Freezing one spin at a time: a lower bound for an eight-site piece of the triangular lattice in the Hubbard model

The sites, with one orbital each, lie on a triangular grid:

 1   2   3
   4   5   6   7
             8

The 12 nearest-neighbour bonds are 1–2–3, 4–5–6–7–8, 1–4, 2–4, 2–5, 3–5, 3–6 and 6–8. The Hamiltonian is H = −t Σ hᵢⱼ + U Σ nᵢ↑nᵢ↓, where hᵢⱼ = Σσ (c†ᵢσ cⱼσ + h.c.) hops along a bond. Here t = 1 and U = 2, so energies are in units of t.

We bound E₀, the lowest energy of this finite lattice model with eight electrons, from below using only 8×8 matrices.

Bounds are rounded outwards (lower ones down, upper ones up), unless marked “about”. Gaps and percentages come from the printed numbers.

The one-electron levels are −3.278, −2.018, −0.732, 0.459, 1 (twice), 1.596 and 1.972, so eight free electrons close a shell below a gap of 0.541. Minimizing the one-body part and the interaction separately gives about −11.14. From above, the best determinant found, which breaks spin symmetry with |n↑ − n↓| up to 0.41, gives −7.025 and a Lanczos vector of spin 0 over 4900 determinants gives E₀ ≤ −7.545, a correlation energy of 0.520.

Every multiplet has a state with four electrons of each spin. Write H = H↑ + H↓, where H↑ has the up spins' one-body terms and half of the interaction. The down electrons don't move in H↑ (a Falicov–Kimball model), so its minimum is found by freezing them on four sites, raising those by 1, and filling the lowest four levels. H↓ has the same minimum. There are 70 patterns, in 50 symmetry classes, and all were bounded in interval arithmetic in <0.01 s. These are the lowest eight and the highest two. A bond is cut if just one of its ends holds a frozen electron.

frozen on | equivalent patterns | bonds cut | moving electrons there | energy ≥
{2, 6, 7, 8} | 1 | 6 | 1.35 | −4.1232
{2, 5, 6, 7} | 2 | 8 | 1.19 | −4.1070
{2, 4, 6, 7} | 2 | 9 | 1.19 | −4.0944
{2, 5, 7, 8} | 1 | 8 | 1.26 | −4.0584
{2, 4, 7, 8} | 1 | 7 | 1.28 | −4.0400
{2, 3, 6, 7} | 2 | 7 | 1.33 | −4.0003
{1, 2, 6, 7} | 2 | 8 | 1.37 | −3.9861
{5, 6, 7, 8} | 1 | 4 | 1.46 | −3.9667
{1, 3, 4, 5} | 1 | 6 | 1.21 | −3.6410
{1, 3, 4, 6} | 1 | 8 | not unique | −3.6200

With {2, 6, 7, 8} frozen, the filled levels are −2.940, −1.336, −0.370 and 0.524, and the next is 1.561. Before rounding, the filled levels add up to the table's first energy, so E₀ ≥ 2×(−4.1232) = −8.2464. That closes 80% of the distance from −11.14 to the upper bound and leaves 135% of the correlation energy.

Nothing yet makes the frozen and the moving electrons share one density, as the two spins do at Sᶻ = 0 in any multiplet. Adding Σ wᵢ(nᵢ↑ − nᵢ↓) to H↑ and subtracting it from H↓ leaves H unchanged, and keeps the halves mirror images. A moving electron now pays wᵢ and a frozen one −wᵢ. The table gives mean densities per spin and site for the pattern above, each rounded on its own, and tuned values of w, with w₁ = 0.

equivalent sites | frozen | moving | trial state | w
1 | 0 | 0.74 | 0.52 | 0
2 | 1 | 0.26 | 0.48 | −0.09
3 | 0 | 0.71 | 0.59 | 0.07
4 | 0 | 0.61 | 0.60 | 0.04
5 | 0 | 0.59 | 0.56 | −0.06
6 | 1 | 0.34 | 0.42 | −0.12
7, 8 | 1 | 0.37 | 0.42 | −0.09

lowest patterns now | bonds cut | filled levels' sum ≥ | Σw over the pattern | energy ≥
{1, 3, 5, 7} | 9 | −4.0254 | −0.08 | −3.9454
{1, 3, 4, 5} | 6 | −3.8944 | 0.05 | −3.9444
{3, 4, 5, 7} | 8 | −3.9838 | −0.04 | −3.9438
{2, 3, 4, 7} | 8 | −4.0119 | −0.07 | −3.9419
{2, 4, 6, 7} | 9 | −4.1994 | −0.26 | −3.9394
{1, 3, 6, 7} | 7 | −4.0780 | −0.14 | −3.9380

So E₀ ≥ 2×(−3.9454) = −7.8908, and the gap shrinks by 51%, to 67% of the correlation energy. For other U and electron numbers N the same steps give:

U | N | a lowest pattern at w = 0 | bonds cut | E₀ ≥ | with tuned w | E₀ ≤ (determinant)
−4 | 8 | {1, 3, 4, 7} | 8 | −22.238 | −21.965 | −20.514
0.5 | 8 | {2, 6, 7, 8} | 6 | −10.367 | −10.153 | −10.095
4 | 8 | {2, 5, 6, 7} | 8 | −6.238 | −5.959 | −4.179
8 | 8 | {2, 4, 6, 7} | 9 | −3.971 | −3.825 | −2.207
16 | 8 | {2, 4, 6, 7} | 9 | −2.191 | −2.141 | −1.119
2 | 2 | {7} | 2 | −6.518 | −6.298 | −6.226
2 | 4 | {1, 3} | 5 | −10.071 | −9.752 | −9.538
2 | 6 | {2, 5, 7} | 8 | −10.331 | −10.261 | −9.788
2 | 10 | {1, 2, 3, 5, 6} | 5 | −4.265 | −3.972 | −3.367
2 | 12 | {1, 2, 3, 4, 5, 6} | 2 | 0.972 | 1.693 | 2.062
2 | 14 | {1, 2, 3, 5, 6, 7, 8} | 3 | 8.076 | 8.273 | 8.402